Where Temple's bound loses for ¹Σ⁺, ³Σ⁺ and ³Π in NLi⁸⁺ at R = 0.6 bohr

Two electrons move in the continuum around fixed nuclei: N and Li are a distance R apart, where R = 0.6. In atomic units Ĥ = h₁ + h₂ + 1/r₁₂, with h = −∇²/2 − 7/r_N − 3/r_Li. Energies omit the nuclear repulsion, 21/0.6 = 35. The point group is C∞v, of whose rotations about the z axis only multiples of 45° are used to sort the states. In each of the sectors ¹Σ⁺ (totally symmetric), ³Σ⁺ and ³Π (transforming like x), the levels are E₀ ≤ E₁ ≤ …, with each multiplet counted once. How is a trial function's residual spread over kinetic energy, and what does weighting it gain?

Bounds are rounded outwards (lower ones and ρ down, upper ones up), and gaps and percentages come from the printed numbers. Gaps, w and w·m are rounded up, and shares of ‖r‖² down.

Certified lower bounds on the levels of h include −29.590 (1σ), −14.397 (2σ), −10.141 (1π), −9.023 (3σ), −6.306 (4σ), −5.679 (2π) and −4.837 (3π). Their sums bound the levels of Ĥ, as the repulsion is positive. Bazley's projection, 1/r₁₂ ≥ (Q r₁₂ Q)⁻¹ with Q spanned by the pairs of 45 orbitals, restores part of it:

sector | some low configurations without repulsion | Bazley's E₀ ≥ | Bazley's E₁ ≥
¹Σ⁺ | (1σ)² −59.180, 1σ 2σ −43.987, 1σ 3σ −38.613 | −55.294 | −42.019
³Σ⁺ | 1σ 2σ −43.987, 1σ 3σ −38.613, 1σ 4σ −35.896 | −42.332 | −37.183
³Π | 1σ 1π −39.731, 1σ 2π −35.269, 1σ 3π −34.427 | −38.083 | −34.242

For a normalized ψ of K symmetrized correlated Gaussians, λ = ⟨Ĥ⟩ is an upper bound and r = (Ĥ − λ)ψ is the residual. If λ < ρ ≤ E₁, then (Ĥ − E₀)(Ĥ − ρ) ≥ 0, which gives Temple's E₀ ≥ λ − ‖r‖²/(ρ − λ). Even with half its kinetic energy, h is certified to stay above −56. So with T the electrons' kinetic energy and any s > 0, Ĥ + c ≥ (T + s)/2 for c = 112 + s/2. Dividing the product by Ĥ + c discounts the residual's short wavelengths, and gives the weighted bound E₀ ≥ λ − μ(ρ + c)/(ρ − λ) for a certified μ ≥ 2⟨r|(T + s)⁻¹|r⟩. Both norms are rounded up far enough to cover the rounding of λ.

Both norms come from m(t) = ⟨r|exp(−tT)|r⟩, in which kinetic energies above about 1/t are damped: ‖r‖² = m(0), and μ must be at least 2∫exp(−st)m(t)dt over t > 0. That integrand is convex, so trapezoids overestimate it, and any μ ≥ Σ w·m will do. The weight w is exp(−st) times the lengths of the intervals beside t, with 2/s for the unbounded one. Each sector's first table has m for several bases, and that sum for the largest, all rounded up. Its second compares some smaller bases' gaps with their error, estimated by the height δ of their λ above the best one.

¹Σ⁺ has ρ = −42.02, s = 20 and c = 122:

t | m, K = 8 | m, K = 32 | m, K = 128 | w | w·m
0 | 384 | 67.8 | 12.6 | 5.00×10⁻⁸ | 6.30×10⁻⁷
5×10⁻⁸ | not computed | not computed | 1.96 | 2.00×10⁻⁷ | 3.92×10⁻⁷
2×10⁻⁷ | not computed | not computed | 0.586 | 9.50×10⁻⁷ | 5.57×10⁻⁷
1×10⁻⁶ | not computed | 16.1 | 0.181 | 4.80×10⁻⁶ | 8.69×10⁻⁷
5×10⁻⁶ | not computed | 6.16 | 0.0446 | 1.90×10⁻⁵ | 8.48×10⁻⁷
2×10⁻⁵ | 123 | 2.69 | 0.0136 | 9.50×10⁻⁵ | 1.30×10⁻⁶
0.0001 | 32.8 | 0.810 | 0.00360 | 0.000480 | 1.73×10⁻⁶
0.0005 | 9.47 | 0.191 | 0.000931 | 0.00189 | 1.76×10⁻⁶
0.002 | 3.34 | 0.0472 | 0.000241 | 0.00913 | 2.21×10⁻⁶
0.01 | 0.592 | 0.00715 | 3.12×10⁻⁵ | 0.0393 | 1.23×10⁻⁶
0.05 | 0.0544 | 0.000748 | 2.35×10⁻⁶ | 0.0516 | 1.22×10⁻⁷

The sum is at most 1.17×10⁻⁵. With μ = 1.17×10⁻⁵ and λ = −54.9928135 the gap is 1.17×10⁻⁵·79.98/12.9728135 ≤ 0.0000722, against Temple's 12.6/12.9728135 ≤ 0.972. So E₀ ∈ [−54.9928857, −54.9928135].

K | λ | δ | ‖r‖² | μ | Temple gap/δ | weighted gap/δ
1 | −50.486 | 4.51 | 1340 | 8.64 | 35 | 18
2 | −53.882 | 1.11 | 1190 | 2.38 | 90 | 14
4 | −54.673 | 0.320 | 808 | 0.675 | 200 | 13
8 | −54.945 | 0.0478 | 384 | 0.110 | 622 | 14

³Σ⁺ has ρ = −37.19, s = 20 and c = 122:

t | m, K = 16 | m, K = 64 | m, K = 256 | w | w·m
0 | 202 | 33.7 | 8.11 | 2.00×10⁻⁷ | 1.63×10⁻⁶
2×10⁻⁷ | not computed | not computed | 0.277 | 1.00×10⁻⁶ | 2.77×10⁻⁷
1×10⁻⁶ | not computed | 6.74 | 0.0595 | 4.80×10⁻⁶ | 2.86×10⁻⁷
5×10⁻⁶ | not computed | 2.72 | 0.0171 | 1.90×10⁻⁵ | 3.25×10⁻⁷
2×10⁻⁵ | 57.2 | 1.01 | 0.00689 | 9.50×10⁻⁵ | 6.55×10⁻⁷
0.0001 | 19.6 | 0.264 | 0.00287 | 0.000480 | 1.38×10⁻⁶
0.0005 | 6.26 | 0.0618 | 0.00108 | 0.00189 | 2.05×10⁻⁶
0.002 | 2.14 | 0.0181 | 0.000366 | 0.00913 | 3.35×10⁻⁶
0.01 | 0.483 | 0.00377 | 5.41×10⁻⁵ | 0.0393 | 2.13×10⁻⁶
0.05 | 0.0670 | 0.000336 | 3.80×10⁻⁶ | 0.0516 | 1.97×10⁻⁷

The sum is at most 1.23×10⁻⁵. With μ = 1.23×10⁻⁵ and λ = −42.309721 the gap is 1.23×10⁻⁵·84.81/5.119721 ≤ 0.000204, against Temple's 8.11/5.119721 ≤ 1.59. So E₀ ∈ [−42.309925, −42.309721].

K | λ | δ | ‖r‖² | μ | Temple gap/δ | weighted gap/δ
1 | −37.784 | 4.53 | 807 | 7.31 | 300 | 230
2 | −40.798 | 1.51 | 773 | 2.42 | 142 | 38
4 | −41.722 | 0.588 | 549 | 0.791 | 206 | 25
8 | −42.105 | 0.205 | 393 | 0.354 | 390 | 30
16 | −42.273 | 0.0367 | 202 | 0.0728 | 1083 | 33

³Π has ρ = −34.25, s = 20 and c = 122 (its Gaussians also reach ³Φ, which Bazley's bound puts above −32.100):

t | m, K = 16 | m, K = 64 | m, K = 256 | w | w·m
0 | 128 | 25.7 | 11.5 | 2.00×10⁻⁷ | 2.30×10⁻⁶
2×10⁻⁷ | not computed | not computed | 1.14 | 1.00×10⁻⁶ | 1.14×10⁻⁶
1×10⁻⁶ | not computed | 3.02 | 0.242 | 4.80×10⁻⁶ | 1.17×10⁻⁶
5×10⁻⁶ | not computed | 1.02 | 0.0570 | 1.90×10⁻⁵ | 1.09×10⁻⁶
2×10⁻⁵ | 19.6 | 0.425 | 0.0270 | 9.50×10⁻⁵ | 2.57×10⁻⁶
0.0001 | 6.08 | 0.137 | 0.0123 | 0.000480 | 5.91×10⁻⁶
0.0005 | 2.11 | 0.0440 | 0.00515 | 0.00189 | 9.74×10⁻⁶
0.002 | 0.771 | 0.0139 | 0.00196 | 0.00913 | 1.79×10⁻⁵
0.01 | 0.175 | 0.00245 | 0.000413 | 0.0393 | 1.63×10⁻⁵
0.05 | 0.0178 | 0.000254 | 4.54×10⁻⁵ | 0.0516 | 2.35×10⁻⁶

The sum is at most 6.05×10⁻⁵. With μ = 6.05×10⁻⁵ and λ = −38.05799 the gap is 6.05×10⁻⁵·87.75/3.80799 ≤ 0.00140, against Temple's 11.5/3.80799 ≤ 3.02. So E₀ ∈ [−38.05939, −38.05799].

K | λ | δ | ‖r‖² | μ | Temple gap/δ | weighted gap/δ
2 | −36.991 | 1.07 | 669 | 1.78 | 228 | 53
4 | −37.757 | 0.301 | 483 | 0.539 | 458 | 45
8 | −37.974 | 0.0840 | 285 | 0.133 | 911 | 37
16 | −38.046 | 0.0120 | 128 | 0.0262 | 2810 | 50

At most 2.72 m(t) of ‖r‖² can lie at kinetic energies T < 1/t, so the rest lies higher. That share is shown for the largest basis, using a lower bound on its ‖r‖². The table also gives the factors by which the error and the two norms fall as K grows, and the enclosure's width relative to the ionization energy (the ion's ground energy, from a separate trial function, less this level's upper bound: −29.585 + 54.992 = 25.407 for ¹Σ⁺, −29.585 + 42.309 = 12.724 for ³Σ⁺, −29.585 + 38.057 = 8.472 for ³Π).

sector | share of ‖r‖² | K | δ falls by | μ by | ‖r‖² by | width | seconds for the largest basis
¹Σ⁺ | 1 − 2.72·0.586/12.5 ≥ 87% at T > 5000000 | 2 → 8 | 23 | 22 | 3.1 | 0.00028% | 5.1
³Σ⁺ | 1 − 2.72·0.277/8.10 ≥ 90% at T > 5000000 | 4 → 16 | 16 | 11 | 2.7 | 0.0016% | 20
³Π | 1 − 2.72·1.14/11.4 ≥ 72% at T > 5000000 | 4 → 16 | 25 | 21 | 3.8 | 0.017% | 27